A strict-correlation bound on the ground state of three electrons hopping on 12 sites of a honeycomb lattice

A finite lattice model has three spin-polarized electrons, at most one per site. Along two unit vectors at 60°, the sites are A (4,0), B (4,1), C (5,1), D (2,2), E (3,2), F (1,3), G (3,3), H (4,3), J (1,4), K (2,4), L (0,5), M (0,6):

     A
      B C
   D E
  F   G H
   J K
  L
   M

The Coulomb pair energy 100/r is rounded to w = 100, 58, 50, 38, 33, 29, 28, 25, 22, 20, 19 at squared distances r² = 1, 3, 4, 7, 9, 12, 13, 16, 21, 25, 28. With n_i counting the particles on site i, the Hamiltonian is Ĥ = T + W, where W is the total repulsion and T hops with amplitude −t = −50 along the bonds AB, BC, BE, DE, DF, EG, FJ, GH, GK, JK, JL, LM. E₀ is its lowest eigenvalue.

Bounds are rounded outwards (lower ones down, upper ones up). Gaps come from the printed numbers.

The pair energies are
    B   C  D   E   F   G   H   J   K   L   M
A 100  58 50  58  33  38  33  28  29  22  19
B     100 58 100  38  58  50  33  38  25  22
C         38  58  29  50  58  28  33  22  20
D            100 100  58  38  58  50  38  29
E                 58 100  58  50  58  33  28
F                     50  33 100  58  58  38
G                        100  58 100  38  33
H                             38  58  29  28
J                                100 100  58
K                                     58  50
L                                        100

Upper bounds. Without hopping, the best configuration (list of occupied sites) is AHM, with repulsion 33 + 19 + 28 = 80, so E₀ ≤ 80. A trial vector from diagonalizing 220 states gives E₀ ≤ −140.54, with ⟨n⟩ = A 0.26, B 0.45, C 0.21, D 0.09, E 0.20, F 0.10, G 0.36, H 0.18, J 0.25, K 0.17, L 0.43, M 0.30. Gaps are relative to the 220.54 that hopping gains.

Lower bounds. For any potential u, Ĥ = (T + Σ u_i n_i) + (W − Σ u_i n_i). The first part describes free fermions, and is at least the sum of its lowest filled levels, which are rounded down here. The second is classical, and is at least its minimum over the 220 configurations.
1. Take u = 0. The filled levels sum to −115.71 − 89.86 − 67.24 = −272.81. The classical minimum is 80, at AHM. So E₀ ≥ −192.81 (gap 24%).
2. Take the mean field of the trial occupations, Σ_{j≠i} w_ij ⟨n_j⟩, rounded and shifted: u = (9, 24, 21, 39, 64, 34, 38, 24, 44, 51, 7, 0). The filled levels sum to −77.92 − 65.02 − 43.19 = −186.13. The classical minimum is 136 − 129 = 7, at CEJ. So E₀ ≥ −179.13 (gap 17%).
3. Maximize over u, which is Kohn–Sham theory with the strictly correlated functional, and round: u = (0, 23, 3, 32, 47, 24, 37, 12, 36, 36, 11, 1). The filled levels sum to −85.11 − 69.46 − 48.13 = −202.70. The classical minimum is 98 − 48 = 50, at AGL (tied with 10 others). So E₀ ≥ −152.70 (gap 5.5%).

Before u is rounded, mixtures of the free ground states and of the classical minima share one density, A 0.24, B 0.44, C 0.22, D 0.10, E 0.22, F 0.13, G 0.33, H 0.18, J 0.28, K 0.17, L 0.41, M 0.28 (uncertified). The determinant of the filled levels is itself a trial state, with energy at most −138.9. The gap of 12.16 has two sources: the trial vector lies 1.31 above step 3's sum of levels and 10.85 above its classical minimum. Eight of the vector's likeliest configurations are
configuration | repulsion W | Σu | W − Σu above its minimum | probability
BGL | 58 + 25 + 38 = 121 | 71 | 0 | 0.069
BGM | 58 + 22 + 33 = 113 | 61 | 2 | 0.041
AGL | 38 + 22 + 38 = 98 | 48 | 0 | 0.040
BGJ | 58 + 33 + 58 = 149 | 96 | 3 | 0.038
BKL | 38 + 25 + 58 = 121 | 70 | 1 | 0.032
BHL | 50 + 25 + 29 = 104 | 46 | 8 | 0.031
CGL | 50 + 22 + 38 = 110 | 51 | 9 | 0.030
BKM | 38 + 22 + 50 = 110 | 60 | 0 | 0.025

Changing the hopping, with u optimized anew and each gap relative to that hopping's gain:
t | E₀ ≥, with u = 0 | E₀ ≥, best u | E₀ ≤ | gap
2 | 69.0 | 78.480 | 78.562 | 5.7%
5 | 52.7 | 71.00 | 72.80 | 25%
20 | −29.2 | 2.80 | 12.55 | 14%
50 | −192.9 | −152.70 | −140.54 | 5.5%
200 | −1011.2 | −964.59 | −949.37 | 1.5%